First stop band of a dielectric stack of two layers

An infinite stack of period 1 has thicknesses d = 0.3 and 0.7 and permittivities ε = 5 and 6. Let ν be the period over the vacuum wavelength, and λ = (2πν)². At normal incidence −(p u′)′ = λ w u, with p = 1 and w = ε. Bound the edges ν₁ and ν₂ of the first gap.

Bounds are rounded outwards (lower ones down, upper ones up). Percentages come from the printed numbers, and those after “at least” are rounded down.

The edges are the two lowest antiperiodic eigenvalues λⱼ = 1/xⱼ, and by Hadamard's theorem the period's transfer matrix has (2 + tr T)/4 = Π(1 − λxⱼ). A layer with r = d/p, m = wd and φ² = λrm multiplies (u, pu′) by [[cos φ, r sin φ/φ], [−λm sin φ/φ, cos φ]]. The running product T is a power series with exact rational coefficients, shown here cut short and rounded:

through layer | r | m | T₁₁ | T₁₂ | T₂₁ | T₂₂
1 | 0.3 | 1.5 | 1 − 0.225λ + 0.0084375λ² | 0.3 − 0.0225λ | −1.5λ + 0.1125λ² | 1 − 0.225λ + 0.0084375λ²
2 | 0.7 | 4.2 | 1 − 2.745λ + 1.2926λ² | 1 − 0.964λ | −5.7λ + 5.3205λ² | 1 − 2.955λ + 1.4112λ²

The full, unrounded product has
(2 + tr T)/4 ≈ 1 − 1.425 λ + 0.6759563 λ² − 0.1282241 λ³ + 0.01302963 λ⁴ − 0.0008238268 λ⁵ + …

The xⱼ are the Green's operator's eigenvalues, all positive, and Newton's identities give its traces sₙ = Σ xⱼⁿ:
s₁ = Σr Σm/4 = 1×5.7/4 = 1.425
s₂ ≈ 1.425 s₁ − 0.6759563 × 2 ≈ 0.6787124
s₃ ≈ 1.425 s₂ − 0.6759563 s₁ + 0.1282241 × 3 ≈ 0.3885997
s₄ ≈ 1.425 s₃ − 0.6759563 s₂ + 0.1282241 s₁ − 0.01302963 × 4 ≈ 0.2255755
s₅ ≈ 1.425 s₄ − 0.6759563 s₃ + 0.1282241 s₂ − 0.01302963 s₁ + 0.0008238268 × 5 ≈ 0.1313479

Since x₁ ≤ s₁, ν₁ ≥ 0.133 (Lyapunov, Krein). The ratio sₙ/sₙ₋₁ bounds x₁ from below, being a weighted mean of the xⱼ. Likewise the roots of (s₃ − xs₂)(s₅ − xs₄) = (s₄ − xs₃)² are Ritz values, and bound x₁ and x₂ from below. From these s₂ to s₅, x² − 0.711985x + 0.0752923 ≈ 0, so x₁ ≥ 0.58279 and x₂ ≥ 0.129. Each leaves less of s₅ for the other: x₁⁵ + x₂⁵ ≤ s₅, with x₂ ≤ x₁, gives x₁ ≤ 0.66629 and x₂ ≤ 0.578. The exact traces confirm all four. Without rounding, in terms of ν = 1/(2π√x), and ending at other traces, against a true gap of about 0.009398 (uncertified, from the roots of 2 + tr T):

last trace | ν₁ | ν₂ | share of the gap proved
1 | ≥ 0.133 | ≥ 0.188 | none
2 | [0.175, 0.231] | ≥ 0.208 | none
3 | [0.186, 0.211] | ≥ 0.209 | none
4 | [0.191, 0.209] | [0.209, 0.810] | none
5 | [0.194, 0.209] | [0.209, 0.443] | none
6 | [0.197, 0.208] | [0.209, 0.258] | 10.6%
7 | [0.2030, 0.2063] | [0.2118, 0.2187] | 58.5%
8 | [0.20464, 0.20506] | [0.21380, 0.21469] | 93.0%
9 | [0.204822, 0.204868] | [0.21418, 0.21430] | 99.1%

Nine traces take 10 ms and forbid 0.204868 < ν < 0.21418, a band 4.4% as wide as its central frequency. By their upper bounds, the two edges supply at least 42% and 38% of s₁, and 56% and 43% of s₃. The travel time is Σ√(rm) ≈ 0.671 + 1.71, so Bragg's condition gives ν ≈ 0.210, inside the gap.